Stark shift of 2,3-dichloropropene at 30 kV/cm

Treat 2,3-dichloropropene (SMILES C=C(Cl)CCl), with the dihedral C–C–C–Cl near 115°, as a rigid rotor with principal axes a, b and c, ignoring nuclear spin and any torsion or inversion (whose tunnelling can average away a component of a real dipole). Its calculated dipole (B3LYP/def2-SVPD) is 0.76 D along the a axis, 2.22 D along the b axis and 0.94 D along the c axis. With no angular momentum about the field, a state is a function of the field's direction n = (x, y, z) in the frame (a, b, c). In GHz, with its rounded rotational constants, a coupling of 0.5034 per D·kV/cm and L = −i n×∇ on the unit sphere,

H = 4.76 L_x² + 1.99 L_y² + 1.53 L_z² − 11.5x − 33.5y − 14.2z.

Bound its lowest eigenvalue E, and how well 30 kV/cm orients the dipole. All claims are about this model, not about experiment.

Bounds, including derived ones and any figure marked "at least", are rounded outwards (lower ones down, upper ones up), and the field term's minimum is rounded down. Gaps and percentages come from the printed bounds.

The field term alone gives E ≥ −38.1595. To use the kinetic energy, take Barta's bound E ≥ min Hψ/ψ with ψ = exp(k·n). The linear part of this local energy is (3.52k_x − 11.5)x + (6.29k_y − 33.5)y + (6.75k_z − 14.2)z, and the rest is −4.76(n×k)_x² − 1.99(n×k)_y² − 1.53(n×k)_z². Cancelling the linear part, with k ≈ (3.27, 5.33, 2.1), proves E ≥ −177, worse than before. The better choice k = (0.7, 1.64, 0.68) has

Hψ/ψ ≈ −9.036x − 23.184y − 9.61z − 5.035x² + 3.513xy + 1.894xz − 2.951y² + 10.617yz − 13.778z².

Add 15.97(x² + y² + z² − 1), which is zero, and complete the squares:

10.93(x + 0.1606y + 0.08663z − 0.4132)² + 12.74(y + 0.4048z − 0.8531)² + 0.02304(z − 0.638)² − 27.117.

Done in exact fractions, this gives E ≥ −27.12.

From above, k = (0.9, 2.2, 0.9) has |⟨n⟩| = coth 2|k| − 1/(2|k|) = 0.803354, with |k| = 2.54165, and energy (0.803354/2.54165)(1.76·0.9² + 3.145·2.2² + 3.375·0.9² − 11.5·0.9 − 33.5·2.2 − 14.2·0.9). Hence E ≤ −24.47.

For a convergent ladder, keep the spherical harmonics up to J, and within the rest replace the field term by its minimum, about −38.1595. That lowers H and leaves only shell J + 1 coupled; higher shells lie above 1.53(J + 2)(J + 3) − 38.1595. At J = 0 the coupled levels solve E = −11.5²/[3(−34.64 − E)] − 33.5²/[3(−31.87 − E)] − 14.2²/[3(−31.41 − E)], and the bound is the least of all these.

J | lower | Ritz (upper) | gap/|E| | time
0 | −44 | 0 | 178% | 5 ms
1 | −36 | −19 | 69% | 5 ms
2 | −28.1 | −23.7 | 18% | 5 ms
3 | −24.92 | −24.61 | 1.3% | 6 ms
4 | −24.734 | −24.718 | 0.065% | 8 ms
5 | −24.72650 | −24.72597 | 0.0021% | 8 ms
6 | −24.726309 | −24.726295 | 5.7×10⁻⁵% | 10 ms
7 | −24.726305 | −24.726304 | 4.0×10⁻⁶% | 10 ms

So the exponentials miss E by 9.7% from below and 1.0% from above, and the ladder passes them at J = 3 and J = 3. Second-order perturbation theory, −(11.5²/3.52 + 33.5²/6.29 + 14.2²/6.75)/3 = −82.0, is too low by at least 57. Harmonic libration about the field, with quanta 11.05 and 18.54, gives half their sum less 38.1595, or −23.36, too high by at least 1.3. Taken alone, the dipole along a gives [−6.0598, −6.0597], the dipole along b gives [−20.834, −20.833] and the dipole along c gives [−6.2515, −6.2514]; their sum is too low by at least 8.4.

E is concave in the field, and its slope against the relative field is −√(11.5² + 33.5² + 14.2²)⟨cos⟩, for the angle between dipole and field. At 29.7 and 30.3 kV/cm it is at least −24.41931 and −25.03368, against at most −24.7263 midway. So (−24.41931 + 24.7263)/0.01 ≤ √(11.5² + 33.5² + 14.2²)⟨cos⟩ ≤ (−24.7263 + 25.03368)/0.01, and for 2,3-dichloropropene ⟨cos⟩ lies in [0.8044, 0.8056]. The last Ritz state has ⟨n⟩ = (0.284, 0.698, 0.286), uncertified, for a dipole along (0.301, 0.878, 0.372). The next eigenvalue of this H, 3.52 above E without a field, lies in [−13.89573, −13.89571] by the last row's matrices, which is 10.8305 to 10.8306 above it.

Gaps and ratios use the printed bounds unless stated. Intermediate decimals and uncertified values are each rounded from full precision, but the libration estimate uses the printed ones. The comparisons with E use the table's best bounds, which are tighter than the worked exponentials'.